A lower bound from overlapping impurity models for the dianion of [5]helicene in the Hubbard model

The neutral parent is C₂₂H₁₄, with the SMILES c1ccc2c(c1)ccc1ccc3ccc4ccccc4c3c12. Its 22 carbons, numbered in that order, have one π orbital each, and the 26 bonds are 1–2–3–4–5–6, 7–8–…–22, 1–6, 4–22, 5–7, 9–22, 12–21 and 15–20. The Hamiltonian is H = −t Σ hᵢⱼ + U Σ nᵢ↑nᵢ↓, where hᵢⱼ = Σσ (c†ᵢσ cⱼσ + h.c.) hops along a bond. Here t = 1 and U = 2, so energies are in units of t.

We bound E₀, the lowest energy of this finite lattice model with 24 π electrons, by writing H as small impurity models plus free electrons.

Bounds are rounded outwards (lower ones down, upper ones up). Gaps and their percentages come from the printed numbers.

The Hückel levels are ±2.551, ±2.257, ±1.944, ±1.656, ±1.464, ±1.331, ±1.218, ±1.067, ±0.787, ±0.657 and ±0.535, so 24 free electrons close a shell below a gap of 0.122. The best determinant found, which breaks spin symmetry with |n↑ − n↓| up to 0.25, gives −16.786 and a matrix-product state of bond dimension 320 gives E₀ ≤ −18.077. The difference, 1.291, serves as the correlation energy.

Let P be the spin-summed density matrix of free electrons at a temperature τ. For τ = 0.7, the best of seven tried for single atoms, the chemical potential is 0.27 and the occupations, each rounded from its full value, are 1.97, 1.95, 1.92, 1.88, 1.85, 1.82, 1.79, 1.74, 1.64, 1.58, 1.52, 0.81, 0.73, 0.65, 0.49, 0.41, 0.36, 0.31, 0.24, 0.17, 0.11 and 0.07. In P, atom i is tied to just one other orbital, its bath fᵢ ∝ Σ Pᵢⱼcⱼ over j ≠ i. Since 2n↑n↓ = (n − 1)² + (n − 1), we take from H, for each atom, the two-orbital piece (nᵢ − 1)² − vΣσ(c†ᵢσfᵢσ + h.c.) + a(nᵢ − 1) + b(Σσ f†ᵢσfᵢσ − 1), with fᵢ normalized. What remains has no interaction, and the lowest energies of all the parts add up to a lower bound, although the fᵢ overlap. A piece's lowest energy is taken over all electron numbers. Below, fᵢ is row i of 100P, rounded and without its smallest entries, for the first of the equivalent atoms; v, a and b are tuned; and the slack is the piece's mean in the symmetry-averaged trial state less its bound.

atoms | fᵢ ∝ | v | a | b | energy ≥ | slack
1, 17 | 50c₆ + 49c₂ − 9c₄ − 4c₇ − 3c₃ − 2c₅ | 0.53 | −0.62 | −0.41 | −0.6796 | 0.068
2, 18 | 50c₃ + 49c₁ − 9c₅ − 4c₂₂ − 3c₆ − 2c₄ + 2c₈ | 0.53 | −0.65 | −0.41 | −0.6822 | 0.062
3, 19 | 50c₂ + 46c₄ − 10c₆ − 4c₂₁ − 3c₁ − 3c₇ − 3c₉ − 3c₂₂ − 2c₅ | 0.49 | −0.64 | −0.36 | −0.6137 | 0.078
4, 20 | 46c₃ + 42c₅ + 42c₂₂ − 9c₁ − 8c₈ − 4c₂₀ − 3c₁₀ − 3c₁₂ − 2c₂ − 2c₆ − 2c₇ − 2c₉ − 2c₂₁ | 0.59 | −0.66 | −0.47 | −0.7878 | 0.081
5, 15 | 46c₆ + 45c₇ + 42c₄ − 9c₂ − 8c₉ − 3c₈ − 3c₂₁ − 2c₁ − 2c₃ − 2c₂₂ | 0.61 | −0.61 | −0.45 | −0.8229 | 0.078
6, 16 | 50c₁ + 46c₅ − 10c₃ − 4c₈ − 3c₂ − 3c₇ − 3c₂₂ − 2c₄ | 0.5 | −0.65 | −0.38 | −0.6341 | 0.080
7, 14 | 50c₈ + 45c₅ − 8c₂₂ − 4c₁ − 4c₁₀ − 3c₃ − 3c₆ − 3c₉ − 2c₄ | 0.52 | −0.72 | −0.38 | −0.6740 | 0.070
8, 13 | 50c₇ + 45c₉ − 8c₄ − 4c₆ − 4c₁₁ − 3c₅ − 3c₁₀ − 3c₂₁ + 2c₂ − 2c₂₂ | 0.48 | −0.65 | −0.36 | −0.6021 | 0.087
9, 12 | 45c₈ + 45c₁₀ + 43c₂₂ − 8c₅ − 8c₁₂ − 3c₃ − 3c₇ − 3c₁₁ − 3c₂₀ − 2c₄ − 2c₂₁ | 0.57 | −0.62 | −0.46 | −0.7493 | 0.074
10, 11 | 50c₁₁ + 45c₉ − 8c₂₁ − 4c₇ − 4c₁₃ − 3c₄ − 3c₈ − 3c₁₂ − 2c₂₂ | 0.52 | −0.67 | −0.4 | −0.6704 | 0.092
21, 22 | 43c₁₂ + 43c₂₂ + 42c₂₀ − 8c₁₀ − 8c₁₄ − 4c₃ − 4c₁₈ − 3c₅ − 3c₈ − 3c₁₆ − 3c₁₉ − 2c₄ − 2c₉ − 2c₁₁ − 2c₁₃ − 2c₁₅ | 0.55 | −0.69 | −0.43 | −0.7229 | 0.090

The 22 pieces add up to at least −15.278. H's one-body matrix less theirs has eigenvalues e = −0.083, 0.276, 0.539, 0.683, 0.793, 0.834, 0.840, 0.851, 0.871, 0.877, 0.879 (twice), 0.880, 0.948, 1.098, 1.226, 1.324, 1.459, 1.630, 1.889, 2.184 and 2.501, and the remainder is Σ e(n − 1) over those orbitals, plus (U/2)(24 − 22) = 2. With 24 electrons Σ e(n − 1) is at least −6.901, so E₀ ≥ 2 − 6.901 − 15.278 = −20.179. The 22 pieces' slacks add up to 1.720, which is 82% of the 2.102 between this and the upper bound. The pieces take so much hopping that the gap at the Fermi level shrinks from 0.122 to almost nothing in the remainder.

With P unrounded, τ sets how far the baths reach. A piece can also be a bond with its baths (orthogonalized to it and each other), any one-body terms and tuned shares of U. Each bound is found and verified in about 0.7 s for atoms and 4.1 s for bonds, and gaps are shares of the correlation energy.

τ | neighbours' share of Σ Pᵢⱼ², i ≠ j | E₀ ≥ from 22 atoms | gap | E₀ ≥ from 26 bonds | gap
0.1 | 88% | −20.725 | 205% | −19.451 | 106%
0.2 | 90% | −20.389 | 179% | −19.344 | 98%
0.3 | 91% | −20.352 | 176% | −19.300 | 95%
0.5 | 95% | −20.138 | 160% | −19.210 | 88%
0.7 | 97% | −20.105 | 157% | −19.209 | 88%
1 | 99% | −20.271 | 170% | −19.309 | 95%
2 | 99.8% | −20.627 | 198% | −19.493 | 110%

Without baths, the bounds and gaps are −25.866 (603%) for atoms, −23.844 (447%) for bonds, −21.424 (259%) for triples and −20.065 (154%) for connected sets of four. At best, −19.209 ≤ E₀ ≤ −18.077. At other U, the best of those temperatures give:

U | best determinant | E₀ ≤ | τ | E₀ ≥ from atoms | gap | τ | E₀ ≥ from bonds | gap
0.5 | −26.581 | −26.664 | 0.3 | −27.098 | 523% | 0.3 | −26.908 | 294%
1 | −23.299 | −23.636 | 0.3 | −24.522 | 263% | 0.5 | −24.165 | 157%
4 | −5.601 | −8.850 | 1 | −12.802 | 122% | 1 | −10.839 | 61%
8 | 7.598 | 4.318 | 2 | −1.542 | 179% | 2 | 1.260 | 93%